12 repelling beads joined by 11 springs into a tree

Classical beads a to l move in three dimensions. Each of the springs ab, bc, bk, bl, cd, cg, ci, de, df, gh, ij has the energy r²/2, and each of the 66 pairs of beads adds 1/r, r being their distance. Springs can cross. Enclose the lowest energy E₀.

Bounds are rounded outwards (lower ones down, upper ones up), the best c down, and energies in other dimensions up. Unless stated otherwise, gaps come from the printed bounds.

For any w > 0, 1/r ≥ m(w) − wr²/2 with m = (3/2)w^(1/3), and equality at w = 1/r³. Giving each pair a weight w leaves Σ m(w) plus a quadratic form in the positions, with the matrix Ω = L − L(w), where L is the springs' graph Laplacian and L(w) that of the weights. So Ω ⪰ 0 proves E₀ ≥ Σ m(w).

Equal weights. The degrees are 1, 4, 4, 3, 1, 1, 2, 1, 2, 1, 1, 1, and det(λ − L) = λ(λ − 1)³(λ² − 3λ + 1)(λ⁶ − 16λ⁵ + 94λ⁴ − 247λ³ + 278λ² − 104λ + 12). Its lowest nonzero root, 0.2332, must cover the eigenvalue 12w of L(w), so w = 0.01943 (rounded down) and E₀ ≥ 26.61.

Paths. There are 11, 17, 21, 17 pairs at graph distances D = 1, 2, 3, 4. Try w = c/D³. By Cauchy–Schwarz a pair's r² is at most D times the sum of r² along a shortest path, so it loads each spring there by c/D², shared equally among such paths. The loads, divided by c, are
bc: 1 + 6/4 + 13/9 + 12/16 = 4.6944
cd: 1 + 5/4 + 11/9 + 10/16 = 4.0972
cg ci: 1 + 4/4 + 9/9 + 6/16 = 3.375
ab bk bl: 1 + 3/4 + 3/9 + 4/16 = 2.3333
de df: 1 + 2/4 + 3/9 + 5/16 = 2.1458
gh ij: 1 + 1/4 + 3/9 + 6/16 = 1.9583
Loads up to 1 keep Ω ⪰ 0, so c ≈ 0.2130. The unrounded c gives m ≈ 0.8958, 0.4479, 0.2986, 0.2240 and E₀ ≥ 27.54. Testing Ω directly allows c = 0.3356, for 32.05.

Free weights. E is convex in the Gram matrix of the beads, so its minimum in 11 dimensions is easy to find, and its unrounded distances give the best w, here rounded down.
pairs | D | r | w | m | r in 3D
ab bk bl | 1 | 1.323 | 0.432 | 1.13393 | 1.32
bc | 1 | 1.987 | 0.127 | 0.75398 | 2.00
cd | 1 | 1.808 | 0.169 | 0.82932 | 1.82
cg ci | 1 | 1.574 | 0.256 | 0.95244 | 1.57
de df | 1 | 1.275 | 0.482 | 1.17609 | 1.27
gh ij | 1 | 1.222 | 0.547 | 1.22674 | 1.22
ac ck cl | 2 | 2.942 | 0.0392 | 0.50955 | 2.96–2.97
ak al kl | 2 | 1.894 | 0.147 | 0.79164 | 1.86–1.87
bd | 2 | 3.303 | 0.0277 | 0.45386 | 3.32
bg bi | 2 | 2.951 | 0.0389 | 0.50825 | 2.97
ce cf | 2 | 2.871 | 0.0422 | 0.52223 | 2.89
ch cj | 2 | 2.796 | 0.0457 | 0.53629 | 2.79
dg di | 2 | 2.690 | 0.0513 | 0.55735 | 2.70
ef | 2 | 1.752 | 0.186 | 0.85624 | 1.71
gi | 2 | 2.423 | 0.0702 | 0.61878 | 2.38
ad dk dl | 3 | 4.124 | 0.0142 | 0.36323 | 3.94–4.54
ag ai gk gl ik il | 3 | 3.776 | 0.0185 | 0.39672 | 3.58–4.20
be bf | 3 | 4.221 | 0.0132 | 0.35450 | 4.25
bh bj | 3 | 3.985 | 0.0158 | 0.37639 | 4.01
dh dj | 3 | 3.706 | 0.0196 | 0.40443 | 3.71
eg ei fg fi | 3 | 3.600 | 0.0214 | 0.41645 | 3.33–3.89
gj hi | 3 | 3.444 | 0.0244 | 0.43507 | 3.39
ae af ek el fk fl | 4 | 4.964 | 0.00817 | 0.30211 | 4.57–5.49
ah aj hk hl jk jl | 4 | 4.703 | 0.00961 | 0.31891 | 4.40–5.29
eh ej fh fj | 4 | 4.475 | 0.0111 | 0.33460 | 4.08–4.88
hj | 4 | 4.279 | 0.0127 | 0.34997 | 4.20
Ω has the diagonal 0.148, 2.414, 2.899, 1.655, 0.187, 0.187, 0.914, 0.284, 0.914, 0.284, 0.148, 0.148, and exact elimination finds only the positive pivots 0.148, 0.234, 0.659, 1.11, 0.002, 0.002, 0.434, 0.001, 0.02, 0.0005, 0.0005. So E₀ ≥ 35.467. Weights of 14 digits (0.01 s) give 35.488, and with the best of 150 descents in 3D,
35.488 ≤ E₀ ≤ 35.554.

Relative to the upper bound, the gap is 25% with equal weights, 23% with paths, 9.9% with the best c and 0.19% with free weights. The relaxed optimum spans 6 dimensions (numerically), with Σx² = 34.4, 17.5, 12.1, 1.79, 1.79, 1.53 along its principal axes. The trial has Σx² = 35.3, 19.7, 14.9. Of the gap, from unrounded values, 0.3% is the quadratic form Ω, and the tangents lose 99.7%, led by the rows of ah (20.7%), ag (19.8%) and eh (16.6%). The best energies found in 1D (50.931) and in 2D (36.219) obey the same bound.